Exactly solvable pieces for the spin-3/2 Heisenberg model on the bilayer anisotropic triangular lattice, J = (2/3, −3/4, 1)

Spins 3/2 sit on the infinite bilayer anisotropic triangular lattice. Its 2D cell has two sites (A1, A2), and A1(0,1) is A1 shifted by (0,1) cells. Each cell's seven bonds form three symmetry classes:
class 1, J₁ = 2/3: A1–A1(0,1), A1–A1(1,−1), A2–A2(0,1), A2–A2(1,−1) (in a layer, making separate nets)
class 2, J₂ = −3/4: A1–A1(1,0), A2–A2(1,0) (in a layer, making chains)
class 3, J₃ = 1: A1–A2 (rungs, making dimers)
H = Σ J Sᵢ·Sⱼ counts each bond once, with ħ = 1. Bound the ground-state energy per site, e.

Decimal bounds are rounded outwards (lower ones down, upper ones up). Gaps and percentages come from the printed numbers.

Let cₖ be the mean of ⟨S·S⟩ over class k. The classes have 2, 1 and 1/2 bonds per site, so e = (4/3)c₁ − (3/4)c₂ + (1/2)c₃. An operator inequality on a small piece, averaged over its symmetry copies, constrains c₁, c₂ and c₃ in any state. Minimizing e under such constraints gives a lower bound. A piece's sites are numbered as listed, and a sum of spins shares its letter with its quantum number.

Single bonds allow −15/4 ≤ c₁, c₂, c₃ ≤ 9/4, so e ≥ −137/16, with the optimum c = (−15/4, 9/4, −15/4).

Stars.
(a) On the three-arm star {A1, A2, A1(0,1), A1(0,−1)}, K = S₂+S₃+S₄ and T = S₁+K give S₁·K = (1/2)T(T+1) − (1/2)K(K+1) − 15/8, with minimum −33/4 at (K, T) = (9/2, 3) (next −27/4 at (7/2, 2), then −21/4 at (5/2, 1)). Its bonds 1–3, 1–4 (class 1) and 1–2 (class 3) give 2c₁ + c₃ ≥ −33/4, which the last optimum's −45/4 violates.
(b) On the four-arm star {A1, A2, A1(0,1), A1(0,−1), A1(1,−1)}, K = S₂+S₃+S₄+S₅ and T = S₁+K give S₁·K = (1/2)T(T+1) − (1/2)K(K+1) − 15/8, with minimum −21/2 at (K, T) = (6, 9/2) (next −9 at (5, 7/2), then −15/2 at (4, 5/2)). Its bonds 1–3, 1–4, 1–5 (class 1) and 1–2 (class 3) give 3c₁ + c₃ ≥ −21/2, which the last optimum's −15 violates.
By c₂ ≤ 9/4, (a) and (b), e = (3/4)(−c₂) + (1/6)(2c₁ + c₃) + (1/3)(3c₁ + c₃) ≥ −27/16 − 11/8 − 7/2 = −105/16, now at c = (−9/4, 9/4, −15/4).

Simplices gain nothing, as c = (−9/4, 9/4, −15/4) still satisfies the one inequality kept for these pieces: 2c₁ + c₂ ≥ −21/4, from equal weights on the triangle {A1, A1(1,0), A1(0,1)}.

Complete multipartite pieces.
(c) On the square {A1, A1(1,0), A1(0,1), A1(1,−1)} (opposite corners first), K = S₁+S₂, L = S₃+S₄ and T = K+L give K·L = (1/2)T(T+1) − (1/2)L(L+1) − (1/2)K(K+1), with minimum −12 at (K, L, T) = (3, 3, 0) (next −11 at (3, 3, 1)). Its four bonds of class 1 give 4c₁ ≥ −12, which the last optimum's −9 satisfies.
They gain nothing, as c = (−9/4, 9/4, −15/4) still satisfies all 4 inequalities kept for these pieces. The others aren't listed here.

Pieces with weighted inner bonds gain nothing, as c = (−9/4, 9/4, −15/4) still satisfies all 166 inequalities kept for these pieces, which aren't listed here.

Trial states give upper bounds.
Put A2 down and A1 up, reversing with each step along the second axis. Then 4 of 4, 0 of 2 and 1 of 1 bonds are antiparallel, so c = (−9/4, 9/4, −9/4) and e ≤ −93/16 = −5.8125.
On each antiparallel bond, with i up and j down, now apply exp(−2iθ SˣᵢSʸⱼ), and write s = sin θ, u = cos θ. These gates commute, and a partner of spin S shortens a site's mean spin by u^(2S). Summing 2S over a site's partners gives m = 15. With g = uᵐ⁻¹, a gated bond's ⟨S·S⟩ is multiplied by gᵢgⱼ + s(gᵢ + gⱼ), and any other's by u^(2S) for each partner that its ends don't share:
  c₁ = −(9/4)u²⁸ − (9/2)su¹⁴
  c₂ = (9/4)u¹⁸
  c₃ = −(9/4)u²⁸ − (9/2)su¹⁴
At s = 0.05, c ≈ (−2.3936, 2.1999, −2.3936) and e ≤ −6.0381.

Each row keeps the pieces above it, except in the last column. Gaps run from the exact fractions above to the −6.0381 of the gated state, relative to its magnitude.
pieces added | inequalities kept for these pieces (the strongest for each left side) | e ≥ | gap | e ≥ from these and single bonds
single bonds | 6 | −8.5625 | 42% | −8.5625
stars | 16 | −6.5625 | 8.7% | −6.5625
simplices | 1 | −6.5625 | 8.7% | −8.5625
complete multipartite pieces | 4 | −6.5625 | 8.7% | −7.1875
pieces with weighted inner bonds | 166 | −6.5625 | 8.7% | −6.5625
The last column also rests on:
  2c₁ + 2c₃ ≥ −12, from equal weights on the square {A1, A2(0,1), A2, A1(0,1)} (opposite corners first)
  6c₁ + c₂ + 2c₃ ≥ −75/4, from weights 2 (1–2, 1–3, 1–4, 1–5) and 1 (4–5) on the 5-site piece {A1, A2, A1(0,1), A1(0,−1), A1(1,−1)}
  for complete multipartite pieces, e = (3/4)(−c₂) + (5/24)(4c₁) + (1/4)(2c₁ + 2c₃) ≥ −27/16 − 5/2 − 3 = −115/16
  for pieces with weighted inner bonds, e = (35/36)(−c₂) + (1/18)c₃ + (2/9)(6c₁ + c₂ + 2c₃) ≥ −35/16 − 5/24 − 25/6 = −105/16
Of the inequalities kept in all rows together, 181 aren't printed above, as no bound in the table needs them.

So −6.5625 ≤ e ≤ −6.0381. The gated state leaves slack 0.0501 in c₂ ≤ 9/4, 1.0692 in (a) and 0.9256 in (b). Multiplied by 3/4, 1/6 and 1/3, that is 7%, 34% and 59% of the gap of 0.5244. With e ≤ −6.0381, single bonds and the lettered inequalities force −3.000 ≤ c₁ ≤ −1.856; c₂ ≥ 1.550; c₃ ≤ −0.701.